A sum of squares for two coupled anharmonic coordinates

A particle in two dimensions has H = −∇² + V with V = x²y² + 4y⁴ + 9x² + y² (ħ²/2m = 1). E₀ is its lowest energy. Enclose E₀ between a sum of squares and a Gaussian.

Bounds are rounded outwards (lower ones down, upper ones up). Gaps and percentages come from the rounded numbers as printed.

For any real vector field W, H = ΣAᵢ†Aᵢ + U with Aᵢ = ∂ᵢ + Wᵢ and U = V + div W − |W|². So E₀ ≥ min U.

W = (2x, 2y) has div W = 4 and |W|² = 4x² + 4y², so
  U = x²y² + 4y⁴ + 5x² − 3y² + 4
    = 4(y² − 3/8)² + x²y² + 5x² + 55/16
and E₀ ≥ 55/16 > 3.43.

W = (3x, 5y/3) has div W = 14/3 and |W|² = 9x² + 25y²/9, so
  U = x²y² + 4y⁴ − 16y²/9 + 14/3
    = 4(y² − 2/9)² + x²y² + 362/81
and E₀ ≥ 362/81 > 4.46.

Upper bound. Let ψ² be Gaussian with variances (α, β) and mean 0, so that its kinetic energy is 1/(4α) + 1/(4β). Here ⟨V⟩ = αβ + 12β² + 9α + β. With α = 3/20 and β = 1/5, E₀ ≤ (5/3 + 5/4) + (3/100 + 12/25 + 27/20 + 1/5) = 1493/300 < 4.98.

So 4.46 ≤ E₀ ≤ 4.98, a gap of 11% of the zero-point energy. Numerically (uncertified) E₀ ≈ 4.938. On the same scale the lower bounds 3.43 and 4.46 miss it by 31% and 9.7%, and the upper by 0.85%.